Weighted clusters for the spin-1/2 Heisenberg model on a bond-depleted kagome lattice, J = (1, 1, 1, 1)

Spins 1/2 sit on an infinite kagome lattice with 1/3 of its bonds removed. Its 2D cell has six sites (A1, A2, B1, B2, C1, C2), and C1(1,0) is C1 shifted by (1,0) cells. Each cell's eight bonds form four symmetry classes:
class 1, J₁ = 1: A1–B2, A2–B1 (making dimers)
class 2, J₂ = 1: B1–C1(1,0), B2–C2(−1,1) (making dimers)
class 3, J₃ = 1: A1–C1, A2–C2 (making dimers)
class 4, J₄ = 1: A1–B1, A2–B2(0,−1) (making dimers)
H = Σ J Sᵢ·Sⱼ counts each bond once, with ħ = 1. Bound the ground-state energy per site, e.

Bounds are rounded outwards (lower ones down, upper ones up). Unless stated otherwise, gaps and percentages come from the printed numbers.

Let c₁, c₂, c₃, c₄ be the means of ⟨S·S⟩ over each class. Then e = (1/3)c₁ + (1/3)c₂ + (1/3)c₃ + (1/3)c₄. Adding angular momenta shows c₂ + c₃ ≥ −1 on a two-arm star (C1, A1, B1(−1,0)), c₁ + c₃ + c₄ ≥ −5/4 on a three-arm star (A1, B1, B2, C1) and c₁ + c₂ + c₄ ≥ −5/4 on a three-arm star (B1, A1, A2, C1(1,0)). Multiplying by 1/6, 1/6 and 1/6 and summing gives e ≥ −0.5834.

Any state bounds e from above. These repeat a unit along the given cell vectors, perhaps with commuting or disjoint gates on top, so that interval arithmetic can evaluate them on the infinite lattice.
optimized unit | repeated by | e ≤
twelve unentangled spins | (2,0) (0,1) | −0.3333
twelve spins with 16 commuting gates exp(−iθSᶻSᶻ), one a bond, in local axes | (2,0) (0,1) | −0.4776
two 12-site clusters | (2,0) (0,2) | −0.4659
one 12-site cluster joined by three 4-site gates | (2,0) (0,1) | −0.4974

For Anderson's cluster bound, spread one cell's total couplings, 2 for c₁, 2 for c₂, 2 for c₃ and 2 for c₄, over the matching terms in a cluster, to make an operator W. Averaged over its symmetry copies, ⟨W⟩ = 6e in the ground state, so e ≥ λ/6 for its lowest eigenvalue λ. The weights can be tuned, and other terms added with weights that cancel over equivalent places, since neither changes that average. These are five of 46 clusters tried with tuned weights, each the best trade-off of bound and simplicity in its size range, except V, picked as a weaker contrast:
I, C1 with its two neighbours and four further sites: C1, A1, B1(−1,0), A2(−1,0), B1, A1(−1,0), B2
II, B1 with its three neighbours and five further sites: B1, A1, A2, C1(1,0), C1, B2(0,−1), A1(1,0), B2, C2
III, A1 with its three neighbours and seven further sites: A1, B1, C1, B2, C2(−1,1), B1(−1,0), C1(1,0), A2, A2(0,1), C2(0,1), A2(−1,1)
IV, A1 with its three neighbours and nine further sites: A1, B1, C1, B2, C2(−1,1), B1(−1,0), C1(1,0), A2, A2(0,1), C2(0,1), A2(−1,0), A1(−1,0), A2(−1,1)
V, B1 with its three neighbours and nine further sites: B1, A1, A2, C1(1,0), C1, B2(0,−1), A1(1,0), B2, C2, C2(−1,0), B1(−1,0), B1(1,0), C2(−1,1)

The table has certified lower bounds on e, with the number of free weights in brackets. The gap is from a row's best bound to the best trial state's energy, relative to that energy's magnitude, 0.4974.
cluster | sites | bonds by class | equal weights | tuned weights | added pair terms | added four-site terms | gap | seconds
I | 7 | 2+1+1+2 | −0.5438 | −0.5438 (2) | none free | none free | 9.3% | <0.1
II | 9 | 2+1+3+2 | −0.5763 | −0.5377 (4) | −0.5319 (7) | −0.5318 (10) | 6.9% | 0.1
III | 11 | 2+3+3+2 | −0.5858 | −0.5352 (6) | −0.5286 (17) | not run | 6.3% | 0.4
IV | 13 | 3+3+3+3 | −0.5711 | −0.5320 (8) | −0.5242 (31) | not run | 5.4% | 5
V | 13 | 2+4+3+3 | −0.5832 | −0.5338 (8) | −0.5260 (29) | not run | 5.7% | 4
On IV, tuned weights close 53% of the gap from −0.5711 and added pair terms 11%.

Number the sites of IV from 1 to 13. Each row's terms share its weight evenly.
for | terms | equal weight | mean in a ground state of that W | tuned weight
c₁ | 1–4 | 2/3 | −0.377 | 1.49
c₁ | 2–8 | 2/3 | −0.472 | 0.27
c₁ | 6–11 | 2/3 | −0.452 | 0.24
c₂ | 2–7 | 2/3 | −0.472 | 0.35
c₂ | 3–6 | 2/3 | −0.304 | 0.89
c₂ | 4–5 | 2/3 | −0.304 | 0.76
c₃ | 1–3 | 2/3 | −0.470 | 1.68
c₃ | 5–13 | 2/3 | −0.637 | 0.21
c₃ | 9–10 | 2/3 | −0.637 | 0.11
c₄ | 1–2 | 2/3 | −0.256 | 1.21
c₄ | 4–9 | 2/3 | −0.304 | 0.55
c₄ | 6–12 | 2/3 | −0.452 | 0.24
Equal weights let c₄ be −0.452 on 6–12 but −0.256 on the equivalent 1–2. Tuning gives these two terms the weights 0.24 and 1.2, and both means become −0.356 in a mixture of the tuned W's lowest states. For total Sᶻ = 1/2, 3/2, 5/2, 7/2, 9/2, W's lowest levels are −3.1918, −3.1517, −3.0302, −2.8462, −2.1370, and no other sector goes below the least of them. With these rounded weights, interval Cholesky factorization proves W ≥ −3.1919, so e ≥ −0.5320.

That optimum still tells apart operators that the lattice makes equivalent. Added terms equalize the sets (a), (b) and (c) in turn, each the best of up to four tried, using seven of the 23 further free weights.
set | added terms | mean just before its turn | weight
(a) | S·S on 1–8 | 0.172 | −0.04
(a) | S·S on 1–9 | 0.167 | −0.11
(a) | S·S on 11–12 | 0.250 | 0.12
(a) | S·S on 12–13 | 0.204 | 0.03
(b) | S·S on 1–12 | −0.168 | 0.11
(b) | S·S on 8–11 | −0.305 | 0
(b) | S·S on 9–13 | −0.273 | −0.11
(c) | S·S on 1–5 | 0.176 | −0.23
(c) | S·S on 3–11 | 0.171 | −0.06
(c) | S·S on 7–8 | 0.244 | 0.29
The twelve earlier weights are now 1.36, 0.42, 0.22, 0.48, 0.79, 0.73, 1.68, 0.25, 0.07, 1.32, 0.46, 0.22. With this rounding, W ≥ −3.1598, so e ≥ −0.5267, a gain of 0.0053. With unrounded weights, the three steps bring 43%, 17% and 40% of the gain. The table's −0.5242 comes from a separate certificate, with all 31 free weights tuned to seven decimals.

The best lower bound is the table's entry for IV with added pair terms, whose certificate isn't printed. So −0.5242 ≤ e ≤ −0.4974, which is 0.1641 to 0.1909 below the unentangled state's −0.3333. Quantum Monte Carlo on 960 sites at temperature 1/40 gives an uncertified −0.5037 ± 0.0001, 76% of the way from the lower bound to the upper.
uncertified mean | optimum of cluster IV | best trial state | difference × coefficient in e
c₁ | −0.3492 | −0.3204 | 0.0096
c₂ | −0.4356 | −0.4197 | 0.0053
c₃ | −0.4452 | −0.4227 | 0.0075
c₄ | −0.3425 | −0.3295 | 0.0043
The last column adds up to 0.0267, which differs from cluster IV's gap of 0.0268 owing to rounding.

Retuning cluster IV, without added terms, at other values of J₂ gives these bounds, beside its uncertified means:
J₂ | e ≥ | c₁ | c₂ | c₃ | c₄
0.25 | −0.4368 | −0.39 | −0.31 | −0.46 | −0.38
0.5 | −0.4649 | −0.38 | −0.36 | −0.46 | −0.37
0.75 | −0.4969 | −0.36 | −0.40 | −0.46 | −0.36
1.25 | −0.5697 | −0.34 | −0.47 | −0.44 | −0.35
1.5 | −0.6097 | −0.32 | −0.49 | −0.43 | −0.34
2 | −0.6963 | −0.29 | −0.54 | −0.39 | −0.32
Used as a trial state at another J₂, the original ground state has energy e + ((1/3)c₂)(J₂ − 1), which can't be below that row's bound. Since e ≤ −0.4974, J₂ = 2 gives c₂ ≥ (−0.6963 + 0.4974)/(1/3) ≥ −0.597 and J₂ = 0.25 gives c₂ ≤ (−0.4368 + 0.4974)/(−0.25) ≤ −0.242.